Quantum Max Cut on a graph with 7 vertices and 15 edges

On 7 qubits, hᵢⱼ = (1 − SWAPᵢⱼ)/2 projects on a singlet. Bound the top eigenvalue λ of Σ hᵢⱼ over the 15 edges 1–2, 2–3, 2–4, 2–5, 2–7, 3–4, 3–5, 3–6, 3–7, 4–5, 4–6, 4–7, 5–6, 5–7, 6–7.

Bounds are rounded outwards (lower ones down, upper ones up). Percentages come from the printed bounds, and the share of λ that the matching achieves is rounded down.

Any state's score bounds λ from below. A maximum cut, {1,4,5,7} | {2,3,6}, misses 2–3, 3–6, 4–5, 4–7, 5–7, and scores 10/2 as a product state. Singlets on the matching 2–7, 3–6, 4–5 leave 1/4 on the other edges, and score 3 + 12/4 = 6.

From above, a star of d edges has Σh ≤ (d+1)/2, so the positive parts of 2⟨h⟩ − 1 form a fractional matching. Its dual, yᵢ + yⱼ ≥ 1 with y = 1 on {2} and 1/2 on {3…7} (0 elsewhere), gives λ ≤ (15 + 3.5)/2 = 9.25.

Squares of Hermitian operators are nonnegative, and expand by h² = h and {hᵢⱼ, hᵢₖ} = (hᵢⱼ + hᵢₖ − hⱼₖ)/2. Images are under the 24 symmetries generated by (5 7), (3 4) and (4 5).
  (7 − 4h₁₂ − 2(h₂₃ + h₂₄ + h₂₅ + h₂₇))² = 49 − 24h₁₂ − 14(h₂₃ + h₂₄ + h₂₅ + h₂₇) − 4(h₁₃ + h₁₄ + h₁₅ + h₁₇) − 2(h₃₄ + h₃₅ + h₃₇ + h₄₅ + h₄₇ + h₅₇), weight 3
  (6 − 2h₂₃ − 3(h₃₄ + h₃₅ + h₃₆ + h₃₇))² = 36 − 8h₂₃ − 10.5(h₃₄ + h₃₅ + h₃₆ + h₃₇) − 3(h₂₄ + h₂₅ + h₂₆ + h₂₇) − 4.5(h₄₅ + h₄₆ + h₄₇ + h₅₆ + h₅₇ + h₆₇), weight 2, 4 images
  (2 − (h₃₆ + h₄₆ + h₅₆ + h₆₇))² = 4 − 1.5(h₃₆ + h₄₆ + h₅₆ + h₆₇) − 0.5(h₃₄ + h₃₅ + h₃₇ + h₄₅ + h₄₇ + h₅₇), weight 18
The weighted sum is ≥ 0, with constant 3×49 + 4×2×36 + 18×4 = 507. Dropping non-edges, each coefficient of −h should reach 75:
  1–2: 3×24 = 72, short by 3
  2–3, 2–4, 2–5, 2–7: 3×14 + 2×8 + 3×2×3 = 76
  3–4, 3–5, 3–7, 4–5, 4–7, 5–7: 3×2 + 2×2×10.5 + 2×2×4.5 + 18×0.5 = 75
  3–6, 4–6, 5–6, 6–7: 2×10.5 + 3×2×4.5 + 18×1.5 = 75
Since h ≤ 1, λ ≤ (507 + 3)/75 = 6.8.

Diagonalization certifies 6.45160 ≤ λ ≤ 6.45161. Measured from the lower end, the stars are 43% off and these squares 5.4%. At level k of a hierarchy, a semidefinite program finds the best sum of squares of degree-k polynomials in Paulis or swaps:
  Pauli level 1 (7 moments): λ ≤ 7.5001, 16% off
  swap level 1 (20 moments): λ ≤ 6.5256, 1.1% off
  Pauli level 2 (20 moments): λ ≤ 6.4935, 0.65% off
  swap level 2 (30 moments, 0.2 s): λ ≤ 6.45161, <0.001% off

Uncertified ⟨h⟩ at swap level 1 (in brackets, one of several top eigenstates, symmetrized), for one edge of each symmetry class: 0.75 (0.66) on 1–2, 0.38 (0.45) on 2–3, 0.41 (0.33) on 3–4, 0.45 (0.50) on 3–6. The relaxation puts 7.771 on the 21 pairs within {1…7}, where a total spin ≥ 1/2 allows (7 − 1)(7 + 3)/8 = 7.5. That constraint alone gives 6.45161, closing over 99% of the gap. Summed before rounding, the relaxation puts 4.240 on 3–4, 3–5, 3–6, 3–7, 4–5, 4–6, 4–7, 5–6, 5–7, 6–7, whose top eigenvalue is ≈ 4.000. That constraint alone gives 6.4602, closing 88% of the gap.

Total spin 7/2 scores 0. For each lower total spin S, the top eigenvalue, and its bound from swap level 1 with ⟨hS²⟩ = S(S+1)⟨h⟩ imposed:
  S = 5/2, irrep [6,1], dimension 7 − 1 = 6: x/2 ≈ 3.267, where x³ − 12x² + 40x − 28 = 0; bound 3.268
  S = 3/2, irrep [5,2], dimension 21 − 7 = 14: x/2 ≈ 5.483, where x³ − 22x² + 150x − 318 = 0; bound 5.483
  S = 1/2, irrep [4,3], dimension 35 − 21 = 14: x/2 ≈ 6.452, where x³ − 32x² + 336x − 1156 = 0; bound 6.452
Only S = 1/2 has a bound reaching λ.

By the printed squares alone, the matching achieves 6/6.8 ≥ 88.2% of λ.